Weighted cluster bounds for the Hubbard model on a chain with hexagons and five sites per cell at n = 1

Spin-½ electrons move on an infinite one-dimensional lattice with sites A, B, C, D and E in each cell. Each cell's bonds, with the far end's cell offset in brackets, are of three types:
  α: A–C, B–D
  β: A–E, B–E
  γ: A–A(1), B–B(1)
Coordination numbers are 4 for A and B, 1 for C and D, and 2 for E.

  H = −Σ_bonds t T_ij + Σ_sites (U/2) q_i²,

with T_ij = Σ_σ (c†_iσ c_jσ + h.c.) and q_i = n_i − 1. Here t = 1 and U = 1. There is n = 1 electron per site, and e is the ground-state energy per site. How well do clusters of 2 to 8 sites, and stars, bound e from below?

Bounds are rounded outwards (lower ones down, upper ones up), and levels are rounded down unless marked “about”. Unless stated otherwise, gaps and percentages come from the printed numbers.

Single bonds. Sharing each site's terms equally among its bonds writes H as a sum of two-site operators h.
  α, 2 per cell (1 = A, 2 = C): h = −T_12 + 0.125 q_1² + 0.5 q_2². With N = 0 to 4 electrons the lowest levels are 0.625, 0.3125 − 0.0625√265 ≥ −0.7050, 0.3125 − 0.0625√1049 ≥ −1.7118, 0.3125 − 0.0625√265 ≥ −0.7050 and 0.625.
  β, 2 per cell (1 = A, 2 = E): h = −T_12 + 0.125 q_1² + 0.25 q_2². The levels are 0.375, 0.1875 − 0.0625√257 ≥ −0.8145, 0.1875 − 0.0625√1033 ≥ −1.8213, 0.1875 − 0.0625√257 ≥ −0.8145 and 0.375.
  γ, 2 per cell (1 = A, 2 = A): h = −T_12 + 0.125(q_1² + q_2²). The levels are 0.25, −0.875, 0.125 − 0.125√257 ≥ −1.8790, −0.875 and 0.25.
The minima add, so e ≥ [2 × (−1.7118) + 2 × (−1.8213) + 2 × (−1.879)]/5 ≥ −2.1649.

Stars. Give each site its own terms and half of each of its bonds. Its neighbours then enter through a single orbital 2, with hopping ½√(Σt²).
  A and B: Σt² = 4 × 1², so h = −T_12 + 0.5 q_1², with lowest levels 0.5, 0.25 − 0.25√17 ≥ −0.7808, 0.25 − 0.25√65 ≥ −1.7656, 0.25 − 0.25√17 ≥ −0.7808 and 0.5 for N = 0 to 4.
  C and D: Σt² = 1², so h = −0.5 T_12 + 0.5 q_1², with lowest levels 0.5, 0.25 − 0.25√5 ≥ −0.3091, 0.25 − 0.25√17 ≥ −0.7808, 0.25 − 0.25√5 ≥ −0.3091 and 0.5 for N = 0 to 4.
  E: Σt² = 2 × 1², so h = −√0.5 T_12 + 0.5 q_1², with lowest levels 0.5, −0.5, 0.25 − 0.25√33 ≥ −1.1862, −0.5 and 0.5 for N = 0 to 4.
So e ≥ [2 × (−1.7656) + 2 × (−0.7808) − 1.1862]/5 = −1.2558.

Upper bounds come from trial states. Uncorrelated sites, filled at random so as to minimize just the on-site terms, have energy 0. A Hartree–Fock state in a doubled cell (local spins up to 0.25, hardly any net spin) gives e ≤ −1.0074. Matrix-product states of bond dimension 16, 40 and 100 give e ≤ −0.9806, −1.0110 and −1.0203. A gap is the distance from a lower bound to −1.0203, relative to the energy 1.0203 gained over the uncorrelated sites.

Anderson's clusters. Averaging a ground state over the lattice's symmetries keeps its energy and gives equivalent terms equal means. The equivalent sites are A ~ B and C ~ D. So if a cluster operator h has the same total coefficient, for each type of term, as one cell of H, then 5e = ⟨h⟩, which is at least the lowest level λ of h over all sectors of particle number and Sᶻ. Particle–hole symmetry makes a chemical potential unnecessary. A cluster's means refer to the lowest state of h, or to a mixture if there are several. Several clusters (I, II, …) may share h, and then their λ add. In equal sharing, each of them counts once for every symmetric copy that it has per cell. The table gives the lower bound on e when each total is shared equally, and when the shares are optimized. Sites are named by position, so B1 is site B of cell 1.
row | sites | shape | bonds | largest sector | equal weights | optimized | gap | seconds
(a) | A0 C0 E0; A0 C0 A1 | path; path | 1α 1β; 1α 1γ | 9 | −1.6289 | −1.6156 | 58% | <0.1
(b) | A0 C0 E0 A1 | star | 1α 1β 1γ | 36 | −1.2338 | −1.2057 | 18% | <0.1
(c) | A0 B0 C0 E0 A1 | tree | 1α 2β 1γ | 100 | −1.3847 | −1.2041 | 18% | 0.1
(d) | A0 A1 C1 E1 A2 | star | 1α 1β 2γ | 100 | −1.1318 | −1.0835 | 6.2% | 0.1
(e) | A0 B0 C0 D0 E0 A1 | tree | 2α 2β 1γ | 400 | −1.3500 | −1.2035 | 18% | 0.6
(f) | A0 A1 B1 C1 E1 A2 | tree | 1α 2β 2γ | 400 | −1.2485 | −1.0717 | 5.0% | 0.3
(g) | A0 B0 C0 E0 A1 B1 E1 | 6-ring, one dangling site | 1α 4β 2γ | 1225 | −1.3745 | −1.1982 | 17% | 2
(h) | A0 A1 B1 C1 D1 E1 A2 | tree | 2α 2β 2γ | 1225 | −1.1757 | −1.0671 | 4.6% | 1
(i) | A0 B0 C0 D0 E0 A1 B1 E1 | 6-ring, two dangling sites | 2α 4β 2γ | 4900 | −1.2343 | −1.1764 | 15% | 8
(j) | A0 A1 C1 E1 A2 C2 E2 A3 | tree | 2α 2β 3γ | 4900 | −1.1260 | −1.0753 | 5.4% | 9
With equal weights (c), (e), (f), (g), (h) and (i) each lose to some smaller cluster. Optimized, (d) with 5 sites beats every equal-weight row. At equal size, optimized (h) beats (g) and (j) beats (i) despite having fewer bonds.

Number the sites as listed, from 1. Row (a) has bonds α 12, β 13 in I and α 12, γ 13 in II. Its optimized weights round to
  h on I = −0.9 T_12 − 2 T_13 + 0.34 q_1² + 0.24 q_2² + 0.5 q_3².
  h on II = −1.1 T_12 − 2 T_13 + 0.88 q_1² − 0.22 q_3² + 0.76 q_2².
With 0, 1, 2, … electrons the lowest levels are about 1.08, −1.51, −3.78, −3.958, −3.78, −1.51, 1.08 on I; 1.42, −1.38, −3.70, −4.120, −3.70, −1.38, 1.42 on II. The proved minima give e ≥ [−3.9579 − 4.1199]/5 ≥ −1.6156.

Row (d) has bonds α 23, β 24, γ 12 25. Its optimized weights round to
  h = −2 T_23 − 2 T_24 − 2(T_12 + T_25)/2 + q_2² + q_3² + 0.5 q_4².
The levels are about 2.50, −1.49, −4.88, −5.35, −5.417, −5.417, −5.417, −5.35, −4.88, −1.49, 2.50. The proved minimum gives e ≥ −5.4175/5 = −1.0835.

Row (f) has bonds α 24, β 25 35, γ 12 26. Its optimized weights round to
  h = −2 T_24 − 1.89 T_25 − 0.11 T_35 − 2(T_12 + T_26)/2 + 1.07 q_2² − 0.07 q_3² + q_4² + 0.5 q_5².
The levels are about 2.50, −1.46, −4.79, −5.25, −5.343, −5.359, −5.359, −5.359, −5.343, −5.25, −4.79, −1.46, 2.50. The proved minimum gives e ≥ −5.3586/5 ≥ −1.0718. A separate certificate, not shown, has less rounded coefficients, and its own minimum over all particle numbers gives −1.0717.

Row (h) has bonds α 24 35, β 26 36, γ 12 27. In its certificate, h is the sum over rows of the coefficient times the average of the operators.
operators | equal share | mean at equal shares (uncertified) | optimized coefficient, rounded
T_ij on α bonds, total −2:
  T_24 | 1/2 | 0.97 | −1.93
  T_35 | 1/2 | 1.47 | −0.07
T_ij on β bonds, total −2:
  T_26 | 1/2 | 0.82 | −1.78
  T_36 | 1/2 | 1.25 | −0.22
q_i² on A and B, total 1:
  q_1², q_7² | 1/2 | 0.23 | 0
  q_2² | 1/4 | 0.48 | 1
  q_3² | 1/4 | 0.45 | 0
q_i² on C and D, total 1:
  q_4² | 1/2 | 0.19 | 1.01
  q_5² | 1/2 | 0.33 | −0.01
The terms that leave no choice add −2(T_12 + T_27)/2 + 0.5 q_6².
The levels are about 2.50, −1.31, −4.53, −5.04, −5.22, −5.333, −5.335, −5.335, −5.335, −5.333, −5.22, −5.04, −4.53, −1.31, 2.50. The proved minimum gives e ≥ −5.3351/5 ≥ −1.0671. Equal weights let ⟨T_35⟩ exceed ⟨T_24⟩ by 0.50, and the optimum brings both to about 1.18.

Reweighting (h) gains 0.1086, or 70% of its gap at equal weights. By the unrounded bounds of separate runs, reweighting only T_ij gives 60% of that gain and only q_i² gives 27%.

The gap 0.0468 of (h) splits among the terms of H by the difference of their uncertified means:
term | coefficient per site | mean in the bound | in the best trial state | part of the gap
T_ij on α bonds | −0.4 | 1.1814 | 1.3297 | −0.059
T_ij on β bonds | −0.4 | 1.1706 | 1.0655 | 0.042
T_ij on γ bonds | −0.4 | 0.7590 | 0.6331 | 0.050
q_i² on A and B | 0.2 | 0.4476 | 0.4475 | −0.00002
q_i² on C and D | 0.2 | 0.2554 | 0.3206 | 0.013
q_i² on E | 0.1 | 0.3680 | 0.3736 | 0.001

Result: −1.0671 ≤ e ≤ −1.0203, a gap of 4.6%. The lower bound comes from row (h), as worked above. The best mean-field energy found, −1.0074, is too high by 0.0129 to 0.0597.